Spin conditions in density-matrix bounds: MgF at 3 Å, (7e, 7o)

The bond is stretched from 1.77 to 3 Å. H is the Coulomb Hamiltonian of 7 electrons in the 7 natural orbitals of a ²A₁ CASSCF/cc-pVDZ solution, with 7 inner orbitals (5 a₁, 1 b₁, 1 b₂) kept full. This finite model is defined by its integrals in double precision, and its lower bounds say nothing about the continuum.

Orbitals (C2v labels; main atomic weights; outer means beyond the valence shells):
1 (b₁), 2 (b₂): F 2pπ
3 (a₁): σ; F 2p 81%, Mg 3s 14%
4 (a₁): σ on Mg; Mg 3s 79%, Mg 3p 12%
5 (a₁): partly outer σ
6 (b₁), 7 (b₂): outer F pπ

The determinant Φ with occupations |2221000⟩ and unpaired spins up lies at −298.9551 hartree. E is H's lowest doublet eigenvalue, in millihartree (mEh) from there, and −E will be called the correlation energy. How much does each way of imposing the spin tighten the lower bound, and can the bounds order the doublet and the quartet of this H?

Energy bounds are rounded outwards (lower ones down, upper ones up). The gaps and percentages that follow come from the printed numbers.

⟨H⟩ is linear in the one- and two-electron density matrices (the moments), so its minimum under conditions that every state obeys is a lower bound, here certified in interval arithmetic. The minimizing moments are called the optimum. With annihilators a, occupations n = a†a and their total N, ⟨B†B⟩ ≥ 0 for any linear combination B of monomials aa (D), a†a† (Q) or a†a (G). For aaa (T1) or a†aa (T2), the three-electron terms cancel in ⟨B†B + BB†⟩ ≥ 0. T2′ is ⟨B†B + CC†⟩ ≥ 0, where C is of type a†aa and B adds single annihilators to it.

Full CI (208 ²A₁ functions) gives a state Ψ with the leading weights |2221000⟩ 0.964, |2201200⟩ 0.0074, |1211110⟩ 0.0054, |2111101⟩ 0.0054, |1121011⟩ 0.0043, |2202100⟩ 0.0030 and occupations 1.983, 1.983, 1.964, 1.004, 0.033, 0.017, 0.017. Ψ proves E ≤ −104.603 and is numerically exact, so a lower bound's gap to that is its own slack. The lowest quartet (⁴A₁, led by |2211100⟩ 0.981, |1111111⟩ 0.0057) is at most 523.975 and the lowest sextet (⁶A₁, led by |1211110⟩ 0.494, |2111101⟩ 0.494) is at most 1678.2.

With only ⟨X(N − 7)⟩ = 0, for X = 1 or a†a, every spin is admitted. ⟨X(S_z − 1/2)⟩ = 0 admits every S ≥ 1/2. ⟨S²⟩ = 3/4 can also be put on spin-averaged moments. One can also fix ⟨S²⟩ together with any S_z of the doublet. In the top component, S_z = 1/2, which is Ψ's and has 4 ↑ and 3 ↓ electrons, ⟨S₋S₊⟩ = 3/4 − 1/2×3/2 = 0, so ⟨XS₊⟩ = 0 as well.

Lower bounds on E, with gaps over the correlation energy:
imposed | moments | DQG | DQG+T1 | DQG+T1+T2′ | seconds | ⟨S²⟩ at DQG
no spin | 209 | −112.72 (7.8%) | −107.39 (2.7%) | −104.886 (0.27%) | 0.06/0.1/0.7 | 0.68
S², averaged | 209 | −112.40 (7.5%) | −107.05 (2.3%) | −104.886 (0.27%) | 0.1/0.2/0.7 | 0.75
S_z = 1/2 alone | 503 | −107.42 (2.7%) | −106.333 (1.7%) | −104.819 (0.21%) | 0.3/0.5/3.0 | 0.75
S², S_z = 1/2, S₊ | 503 | −107.35 (2.6%) | −106.316 (1.6%) | −104.817 (0.20%) | 0.2/0.5/2.7 | 0.75

The top component closes 65% of the averaged DQG gap. In a true doublet, the projection theorem gives that component's n↑, n↓ = n/2 ± 2/3 ⟨s·S⟩ for an orbital with occupation n and spin s. At the DQG optima (uncertified):
orbital | n↑, n↓ in Ψ | top component | averaged n | averaged ⟨s·S⟩ | implied n↑, n↓
1 | 0.991, 0.991 | 0.991, 0.988 | 1.974 | 0.010 | 0.994, 0.980
2 | 0.991, 0.991 | 0.991, 0.988 | 1.974 | 0.010 | 0.994, 0.980
3 | 0.984, 0.980 | 0.982, 0.977 | 1.948 | 0.013 | 0.983, 0.965
4 | 0.998, 0.006 | 0.997, 0.013 | 1.027 | 0.732 | 1.002, 0.026
5 | 0.019, 0.014 | 0.021, 0.015 | 0.038 | −0.019 | 0.006, 0.032
6 | 0.009, 0.008 | 0.009, 0.009 | 0.019 | 0.002 | 0.011, 0.008
7 | 0.009, 0.008 | 0.009, 0.009 | 0.019 | 0.002 | 0.011, 0.008
No doublet has n₄↑ = 1.002.

Even in the top component, the DQG optimum violates T1, for example on orbitals 1, 2 [F 2pπ] and 7 [outer F pπ]. For B = a₇↓a₂↓a₁↓ (braces are anticommutators), {B†, B} = n₁↓n₂↓n₇↓ + (1−n₁↓)(1−n₂↓)(1−n₇↓) = 1 − n₁↓ − n₂↓ − n₇↓ + n₁↓n₂↓ + n₁↓n₇↓ + n₂↓n₇↓ has the mean 0.0001 in Ψ, but −0.0004 in that optimum. Alone, this inequality gains next to nothing.

There too, the DQG optimum violates T2, for example on orbitals 1 [F 2pπ], 3 [σ], 5 [partly outer σ] and 6 [outer F pπ]. Take B₁ = a†₁↑a₃↓a₁↓ and B₂ = a†₅↑a₆↓a₁↓.
rounded mean of | Ψ | DQG
{B₁†, B₁} = (1−n₁↑)n₁↓n₃↓ + n₁↑(1−n₁↓)(1−n₃↓) = n₁↑ − n₁↑n₁↓ − n₁↑n₃↓ + n₁↓n₃↓ | 0.00464 | 0.00502
{B₂†, B₂} = n₁↓(1−n₅↑)n₆↓ + (1−n₁↓)n₅↑(1−n₆↓) | 0.00028 | 0.00000
{B₁†, B₂} = [n₁↓ + (1−n₁↓)]a†₃↓a†₅↑a₆↓a₁↑ = a†₃↓a†₅↑a₆↓a₁↑ | 0.00060 | 0.00117
In the last column B₂ has a mean square of about zero, which by Cauchy–Schwarz leaves no room for such a cross term. For B = B₁ − 3B₂, ⟨B†B + BB†⟩ = 0.00502 + 9×0.00000 − 6×0.00117 = −0.00200, against 0.00356 in Ψ. Alone, this 2×2 block gains next to nothing.

With averaged moments, the DQG optimum violates T1, for example on orbitals 3 [σ], 4 [σ on Mg] and 5 [partly outer σ]. For B = a₅↑a₄↑a₃↑, {B†, B} = n₃↑n₄↑n₅↑ + (1−n₃↑)(1−n₄↑)(1−n₅↑) = 1 − n₃↑ − n₄↑ − n₅↑ + n₃↑n₄↑ + n₃↑n₅↑ + n₄↑n₅↑ has the rounded mean 0.000 in the averaged Ψ, but −0.006 in that optimum.

The quartet is bounded with averaged moments and ⟨S²⟩ = 15/4. With the top component's bounds and the two trial energies, that encloses its height above the doublet.
conditions | quartet ≥ | at least | at most
DQG | 446.2 | 446.2 − (−104.603) = 550.803 | 523.975 − (−107.35) = 631.325
DQG+T1 | 481.1 | 481.1 − (−104.603) = 585.703 | 523.975 − (−106.316) = 630.291
DQG+T1+T2′ | 483.5 | 483.5 − (−104.603) = 588.103 | 523.975 − (−104.817) = 628.792
DQG proves that the doublet is the lower of the two in these orbitals, and the last rung pins the splitting to a width of 40.689, or 6.5% of the trial energies' difference.